Where the heavier nuclei go in LiH₄⁶⁺ as a piece of the body-centred cubic lattice

Sites 1–5 are fixed at (0,0,0), (1,1,1), (2,2,0), (2,2,2) and (3,3,3), in units of 0.9/√3. Arrangement I has Li on 1; II has Li on 2; III has Li on 3; IV has Li on 4; V has Li on 5. The other sites hold protons. An electron in ℝ³ has H = −½Δ − Σ Zᵢ/rᵢ in atomic units, Zᵢ being the 5 charges and rᵢ its distances to them. How do I, II, III, IV and V rank by the ground energy E, and by E + U with the nuclear repulsion U?

Bounds are rounded outwards (lower ones down, upper ones up). Differences and the percentage come from the printed bounds.

First, each one's point group, its repulsion, and the upper bound from an atomic orbital exp(−Zᵢrᵢ) on the best site:
I (Cs): U = 6/0.9 + 1/√1.08 + 3/√2.16 + 1/√2.97 + 4/1.8 + 3/2.7 is in [13.58375, 13.58376]. Site 1 feels the potential 1/0.9 + 1/1.47 + 1/1.8 + 1/2.7 ≈ 2.72, and gives E ≤ −7.19.
II (Cs): U = 10/0.9 + 1/√1.08 + 1/√2.16 + 1/√2.97 + 4/1.8 + 1/2.7 is in [15.92662, 15.92663]. Site 2 feels the potential 3/0.9 + 1/1.8 ≈ 3.89, and gives E ≤ −8.33.
III (Cs): U = 6/0.9 + 3/√1.08 + 3/√2.16 + 3/√2.97 + 2/1.8 + 1/2.7 is in [14.81691, 14.81692]. Site 3 feels the potential 1/0.9 + 1/1.04 + 1/1.47 + 1/1.72 ≈ 3.33, and gives E ≤ −7.80.
IV (Cs): U = 8/0.9 + 3/√1.08 + 1/√2.16 + 1/√2.97 + 4/1.8 + 1/2.7 is in [15.62890, 15.62891]. Site 4 feels the potential 2/0.9 + 1/1.04 + 1/1.8 ≈ 3.74, and gives E ≤ −8.19.
V (Cs): U = 6/0.9 + 1/√1.08 + 1/√2.16 + 3/√2.97 + 4/1.8 + 3/2.7 is in [13.38344, 13.38345]. Site 5 feels the potential 1/0.9 + 1/1.72 + 1/1.8 + 1/2.7 ≈ 2.62, and gives E ≤ −7.09.

By Lieb's monotonicity theorem, E can't fall if none of the 10 distances shrinks. No matching of equal nuclei does that for any two of I, II, III, IV and V.

Write E = −k²/2. Relative to −½Δ + k²/2, each k/rᵢ has the eigenvalue 1/n on the nth shell of Sturmians (hydrogen orbitals with exponent k) about its site. Raising these to 1/(N+1) past shell N can only strengthen the attraction, and dropping them only weaken it, so finite matrices enclose E (Birman–Schwinger). The table has these enclosures, and how many of the 10 pairs they order.
N | I | II | III | IV | V | by E | by E+U | time
2 | [−9.53, −5.50] | [−9.77, −6.42] | [−9.60, −5.99] | [−9.70, −6.25] | [−9.52, −5.39] | 0 | 0 | 0.1 s
4 | [−7.91, −6.59] | [−8.68, −7.88] | [−8.28, −7.39] | [−8.56, −7.74] | [−7.84, −6.43] | 1 | 4 | 0.1 s
6 | [−7.55, −7.01] | [−8.51, −8.23] | [−8.08, −7.77] | [−8.37, −8.09] | [−7.46, −6.88] | 8 | 8 | 0.3 s
8 | [−7.45, −7.18] | [−8.46, −8.32] | [−8.02, −7.86] | [−8.32, −8.18] | [−7.34, −7.06] | 8 | 9 | 0.9 s
11 | [−7.39, −7.27] | [−8.428, −8.372] | [−7.982, −7.917] | [−8.291, −8.232] | [−7.28, −7.15] | 9 | 9 | 6.6 s

N = 11 leaves open I/V in E, and I/V in E + U. The ground state is invariant under its point group, and the same shells give a floor ρ under the second invariant level. So an invariant Gaussian trial function with variance σ² has Temple's E ≥ ⟨H⟩ − σ²/(ρ − ⟨H⟩).
I: 410 functions (18 s) give E ≤ ⟨H⟩ ≤ −7.343726 and σ² ≤ 0.000413; with ρ = −5.19, E(I) ≥ −7.343726 − 0.000413/2.153726 ≥ −7.34392.
V: 410 functions (16 s) give E ≤ ⟨H⟩ ≤ −7.230205 and σ² ≤ 0.000430; with ρ = −5.19, E(V) ≥ −7.230205 − 0.000430/2.040205 ≥ −7.23042.

With the best bounds above, the differences in E are IV − II in [0.08, 0.20], III − IV in [0.25, 0.38], I − III in [0.573, 0.639] and V − I in [0.11330, 0.11372]. So II < IV < III < I < V. The widest enclosure is 5.7% of the least difference between II and V, 1.14158. The differences in E + U are I − V in [0.08658, 0.08702], III − I in [0.594, 0.661], IV − III in [0.43, 0.57] and II − IV in [0.10, 0.22]. So V < I < III < IV < II.